Delsarte–Yudin bounds for 272 particles on the sphere S² with the long-range repulsion −r^(3/2)

N = 272 classical particles lie on the unit sphere in ℝ³, and r is the chord between two. The energy E sums −r^(3/2) over all 36856 pairs, and E₀ is its minimum.

Bounds are rounded outwards (lower ones down, upper ones up). Gaps come from the printed bounds, and shares of the gap are rounded so that they add up.

With t = x·y = 1 − r²/2, a pair has f(t) = −(2 − 2t)^(3/4). The zonal polynomials of S² are P₁ = t, P₂ = (3t² − 1)/2, P₃ = (5t³ − 3t)/2, P₄ = (35t⁴ − 30t² + 3)/8, P₅ = (63t⁵ − 70t³ + 15t)/8, P₆ = (231t⁶ − 315t⁴ + 105t² − 5)/16, P₇ = (429t⁷ − 693t⁵ + 315t³ − 35t)/16, … By the addition theorem, each structure factor S_k = 1 + (1/136) Σ_pairs P_k(t) is a sum of squares. For h = Σ c_k P_k,
E = 36992 c₀ − 136 h(1) + Σ_pairs (f − h) + 136 Σ_(k≥1) c_k S_k,
so E₀ ≥ 36992 c₀ − 136 h(1) if h ≤ f and c₁, c₂, … ≥ 0.

Where should h touch f? The uniform moments are ⟨t^j⟩ = 0, 1/3, 0, 1/5, 0, 1/7, 0, 1/9, 0, … If S₁ to S_m vanished, a particle's 271 partners would have Σ t^j = 272⟨t^j⟩ − 1 = −1, 269/3, −1, 267/5, −1, 265/7, −1, 263/9, −1, … up to j = m. Rule m, the Gauss or Radau quadrature for these sums, puts w partners at each root t of a polynomial. As f's derivatives are nonnegative, its Hermite interpolant there is an h ≤ f. Each has c_k ≥ 0, and proves E₀ ≥ 136 Σ w f. The last column is the rule's own 1 + Σ w P_(m+1)(t), which no real configuration can make negative. The table skips some m, and its entries are calculated from the unrounded t and w.
m | polynomial | t (w) | f(t) | lower bound | S_(m+1)
1 | 271t + 1 | −0.004 (271) | −1.686 | −62156 | −134
2 | (t + 1)(405t − 133) | −1 (67.75), 0.328 (203.25) | −2.828, −1.248 | −60550 | −149
3 | 402t² + 3t − 133 | −0.579 (135.49), 0.571 (135.51) | −2.369, −0.8908 | −60067 | −104
4 | (t + 1)(665t² − 260t − 133) | −1 (30.11), −0.293 (138.87), 0.684 (102.02) | −2.828, −2.039, −0.7096 | −59932 | −112
7 | 2240t⁴ + 35t³ − 1905t² − 15t + 189 | −0.862 (47.12), −0.343 (88.34), 0.335 (88.35), 0.854 (47.19) | −2.680, −2.098, −1.239, −0.3973 | −59814.8 | −77
18 | degree 10 | −1 (2.7), −0.928 (16.27), …, 0.638 (32.36), 0.841 (22.3), 0.962 (10.42) | −2.828, −2.752, …, −0.7842, −0.4235, −0.1455 | −59787.665 | −50
29 | degree 15 | −0.988 (4.05), −0.939 (9.28), …, 0.814 (15.3), 0.910 (10.87), 0.973 (6.13) | −2.816, −2.764, …, −0.4764, −0.2753, −0.1117 | −59787.0985 | −15
30 | degree 16 | −1 (1), −0.973 (6.11), …, 0.816 (15.04), 0.911 (10.77), 0.973 (6.11) | −2.828, −2.800, …, −0.4731, −0.2743, −0.1116 | −59787.0977 | 0
The rule for m = 31 is the same. Rule 30 has S₃₂ = 44, S₃₃ = 0, S₃₄ = −17, S₃₅ = 0, S₃₆ = −2.9.

For an explicit h of degree 7, round the nodes to −0.85, −0.85, −0.35, −0.35, 0.35, 0.35, 0.85, 0.85 (doubled where h is tangent). Calculated unrounded and shown to 5 decimals, f's divided differences are
order 0: −2.66779, −2.66779, −2.10631, −2.10631, −1.21747, −1.21747, −0.40536, −0.40536
order 1: 1.08154, 1.12295, 1.17017, 1.26978, 1.40477, 1.62422, 2.0268
order 2: 0.08283, 0.09445, 0.14229, 0.19285, 0.43889, 0.80517
order 3: 0.02323, 0.03987, 0.07222, 0.20504, 0.73256
order 4: 0.01387, 0.02696, 0.11068, 0.4396
order 5: 0.01091, 0.04925, 0.2741
order 6: 0.02255, 0.13227
order 7: 0.06454
h = −2.66779 + 1.08154(t + 0.85) + 0.08283(t + 0.85)² + 0.02323(t + 0.85)²(t + 0.35) + 0.01387(t + 0.85)²(t + 0.35)² + 0.01091(t + 0.85)²(t + 0.35)²(t − 0.35) + 0.02255(t + 0.85)²(t + 0.35)²(t − 0.35)² + 0.06454(t + 0.85)²(t + 0.35)²(t − 0.35)²(t − 0.85)
= −1.68222 + 1.26097t + 0.16557t² + 0.07255t³ − 0.00607t⁴ − 0.01319t⁵ + 0.07741t⁶ + 0.06454t⁷
= −1.61719 + 1.32036 P₁ + 0.14377 P₂ + 0.05054 P₃ + 0.02274 P₄ + 0.01156 P₅ + 0.00536 P₆ + 0.00241 P₇.
Here f − h = (t + 0.85)²(t + 0.35)²(t − 0.35)²(t − 0.85)² f⁽⁸⁾(ξ)/40320 ≥ 0, h(1) = −0.06045 and E₀ ≥ −59815.

Rule 30 violates S₃₄ ≥ 0. Linear programs go further, with h ≤ f proved in interval arithmetic.
degree | k > 30 held at S_k ≈ 0 | nearest shells t (w) with w ≥ 0.01, uncertified | lower bound | next S_k ≤ −0.002 (k ≤ 64) | seconds
34 | 34 | 0.816 (14.99), 0.911 (10.75), 0.973 (6.11) | −59787.0976 | S₃₅ = −15 | 0.1
35 | 33, 34, 35 | 0.816 (14.95), 0.911 (10.74), 0.973 (6.1) | −59787.0975 | S₃₆ = −25 | 0.1
36 | 33, 34, 35, 36 | 0.817 (14.84), 0.911 (10.71), 0.973 (6.1) | −59787.0974 | S₃₇ = −25 | 0.1
37 | 33, 34, 35, 36, 37 | 0.818 (14.68), 0.911 (10.68), 0.973 (6.1) | −59787.0972 | S₃₈ = −28 | 0.2
64 | 33, 34, 35, 36, 37, 38, 39, 40, 41, 42, 43, 44, 45, 46, 47, 48, 49, 50, 51, 55, 56, 57, 58, 59, 60 | 0.895 (5.81), 0.921 (5.83), 0.973 (5.94) | −59787.09375 | – | 0.4

The best of 27 numerical descents has, numerically, the point group C1, 272 inequivalent sites and the Delaunay coordinations 5 (×16), 6 (×252), 7 (×4), with t from −1 to 0.978. Its verified energy gives −59787.09375 ≤ E₀ ≤ −59787.08518. Random positions average −59568.3, so the correlation energy (the amount that the upper bound saves) is 218.8. Relative to the correlation energy, the gap is 1100% at degree 1, 349% at 2, 128% at 3, 66% at 4, 13% at 7, 0.27% at 18, 0.0061% at 29, 0.0057% at 30, 0.0057% at 34, 0.0056% at 35, 0.0056% at 36, 0.0055% at 37 and 0.0039% at 64.

Of the remaining gap of 0.00857, Σ (f − h) supplies 44.7% (all shares are uncertified, and from unrounded values). Here the trial's pairs are assigned to the relaxed optimum's nearest shell in t, for the first 7 of 29:
r | partners, relaxed | partners, trial | share of gap
0.230 | 5.94 | 6.07 | 36.3%
0.397 | 5.83 | 5.73 | 2.1%
0.458 | 5.81 | 6.05 | 0.4%
0.602 | 11.4 | 11 | 0.3%
0.682 | 5.72 | 6.4 | 0.1%
0.797 | 14.7 | 13.99 | under 0.1%
0.882 | 5.97 | 7.22 | under 0.1%
The S_k supply 55.3%, with 34.9% from those that the next table leaves out. Forbidding P_k at degree 64 adds the last column to the relative gap. A 0 means zero within the solvers' tolerance.
k | c_k | relaxed S_k | trial S_k | share of gap | loss
1 | 1.32 | 0 | 0 | 0% | 14000%
2 | 0.147 | 0 | 7.2×10⁻¹⁰ | under 0.1% | 832%
26 | 1.97×10⁻⁵ | 0 | 0.22 | 7.0% | 0.013%
27 | 1.12×10⁻⁵ | 0 | 0.31 | 5.5% | 0.0073%
28 | 5.01×10⁻⁶ | 0 | 0.21 | 1.6% | 0.0032%
29 | 2.03×10⁻⁶ | 0 | 1.4 | 4.6% | 0.00084%
30 | 0 | 4.3 | 10 | 0% | 0
31 | 0 | 20 | 7.1 | 0% | 0
32 | 0 | 2.1 | 2.8 | 0% | 0
33 | 1.23×10⁻⁶ | 0 | 0.85 | 1.7% | 0.00072%

No slack term can exceed the gap, so a ground state has every r ≥ 0.03 (by interval bounds on the last f − h; the trial's least is 0.208) and S₁ ≤ 0.00857/(136c₁) ≤ 4.8×10⁻⁵, or |Σx| ≤ 0.12.